Be³⁺ in a spherical cavity with a harmonic potential: local-energy bounds

In atomic units, H = −½∇² − 4/r + 8r² acts in the 3D continuum region r < 1, with ψ = 0 at r = 1. Bound E, the lowest level with ℓ = 2, from both sides. Levels are counted within that sector.

Bounds, including intermediate ones, are rounded outwards (lower ones down, upper ones up). Gaps and shortfalls come from the printed numbers.

The term 8r² is at least 0. Removing the wall at r = 1 lowers every level, to the Coulomb level n = 2 + 1 = 3, so E ≥ −4²/(2·3²) ≥ −0.8889. A share 0.23 of the kinetic energy holds −4/r above its level n = 3, −(8/9)/0.23. The other 0.77 sees the empty cavity, whose lowest level exceeds 16.6, so E ≥ 0.77·16.6 − (8/9)/0.23 ≥ 8.917. The tangent 4/r ≤ (9/8)/r² + 32/9 turns the empty cavity's Bessel order 5/2 into 2. That function's first positive zero exceeds 5.135, so E ≥ 5.135²/2 − 32/9 ≥ 9.628.

Put r = x and write the radial function as r² f(x). On 0 < x < 1,
  Hf = [−x f″ − 6f′ − (8 − 16x³)f]/(2x).
The boundary condition is f(1) = 0. If f > 0 inside, E lies between the extremes of the local energy e = Hf/f (Barta). For e to stay finite, f needs f′(0) = −(4/3)f(0) (the cusp) and f″(1) = −6f′(1).

For f = a₀ + a₁x + a₂x² + a₃x³ that means 4a₀ + 3a₁ = 0, a₀ + a₁ + a₂ + a₃ = 0 and 3a₁ + 7a₂ + 12a₃ = 0, so f = 3 − 4x + x³ = (1 − x)(3 − x − x²). Then e = (16 + 4x + 24x² − 8x³ − 8x⁴)/(3 − x − x²), which is least at x = 0 and greatest at x = 1, so 16/3 ≤ E ≤ 28.

Degree 5 allows:
  f = (1 − x)(6 − 2x − 11x² + 11x³ − 3x⁴) = 6 − 8x − 9x² + 22x³ − 14x⁴ + 3x⁵,
  f′ = −8 − 18x + 66x² − 56x³ + 15x⁴,
  f″ = −18 + 132x − 168x² + 60x³,
  2x·Hf = 190x − 456x² + 424x³ − 166x⁴ − 168x⁵ + 352x⁶ − 224x⁷ + 48x⁸,
  e = (95 − 133x + 79x² − 4x³ − 88x⁴ + 88x⁵ − 24x⁶)/(6 − 2x − 11x² + 11x³ − 3x⁴).
Expand both polynomials in x^j(1 − x)^(6 − j):
j | numerator | denominator | ratio
0 | 95 | 6 | 15.83
1 | 437 | 34 | 12.85
2 | 839 | 69 | 12.16
3 | 882 | 67 | 13.16
4 | 469 | 34 | 13.79
5 | 121 | 9 | 13.44
6 | 13 | 1 | 13.00
The denominators are positive, so f has no other zero and e is a weighted mean of the ratios. Rows 2 and 0, rounded outwards, prove 12.15 ≤ E ≤ 15.84. Subdivision sharpens that to 12.95 ≤ E ≤ 15.84, with e least near x = 0.44.

Degree 7 allows:
  f = (1 − x)(6 − 2x − 9x² + 3x³ + 9x⁴ − 8x⁵ + 2x⁶) = 6 − 8x − 7x² + 12x³ + 6x⁴ − 17x⁵ + 10x⁶ − 2x⁷,
  f′ = −8 − 14x + 36x² + 24x³ − 85x⁴ + 60x⁵ − 14x⁶,
  f″ = −14 + 72x + 72x² − 340x³ + 300x⁴ − 84x⁵,
  2x·Hf = 162x − 232x² − 216x³ + 674x⁴ − 636x⁵ + 280x⁶ + 112x⁷ − 272x⁸ + 160x⁹ − 32x¹⁰,
  e = (81 − 35x − 143x² + 194x³ − 124x⁴ + 16x⁵ + 72x⁶ − 64x⁷ + 16x⁸)/(6 − 2x − 9x² + 3x³ + 9x⁴ − 8x⁵ + 2x⁶).
Expand both polynomials in x^j(1 − x)^(8 − j):
j | numerator | denominator | ratio
0 | 81 | 6 | 13.500
1 | 613 | 46 | 13.326
2 | 1880 | 145 | 12.966
3 | 3137 | 243 | 12.909
4 | 3146 | 239 | 13.163
5 | 1911 | 144 | 13.271
6 | 704 | 53 | 13.283
7 | 147 | 11 | 13.364
8 | 13 | 1 | 13.000
Rows 3 and 0 prove 12.909 ≤ E ≤ 13.500.

The next level in the sector is Δ ≈ 22.9 higher. Polynomials fitted to flatten e about a numerical solution's energy, checked exactly, give:
degree | lower | upper | gap/Δ | seconds
5 | 12.3 | 14.1 | 0.079 | 0.008
7 | 13.136 | 13.192 | 0.0024 | 0.01
9 | 13.1640 | 13.1652 | 5.2e-5 | 0.01
11 | 13.164562 | 13.164628 | 2.9e-6 | 0.02
14 | 13.16459455 | 13.16459489 | 1.5e-8 | 0.03

At E ≈ 13.165 the eigenfunction's series begins 1 − 1.33x − 1.12x² + 1.84x³ + 0.855x⁴ − 1.53x⁵, and f/6 begins 1 − 1.33x − 1.17x² + 2x³ + x⁴ − 2.83x⁵. The printed f of degree 7 has ⟨r⟩ ≈ 0.6098, against 0.6091 for the eigenfunction (both uncertified). Its bounds are 0.026 Δ apart, while its mean energy is only 6.2e-6 Δ above E (from unrounded values). The comparison bounds fall short of the best upper bound by 0.61 Δ (free atom), 0.19 Δ (shared kinetic energy) and 0.15 Δ (inverse-square tangent).

Local-energy bounds on the lowest level at four values of ℓ:
ℓ | lower | upper
0 | −6.673 | −6.672
1 | 4.778 | 4.779
2 | 13.164 | 13.165
3 | 21.999 | 22.001
So E lies above the lowest levels of ℓ = 0 and 1, and below every level of ℓ = 3.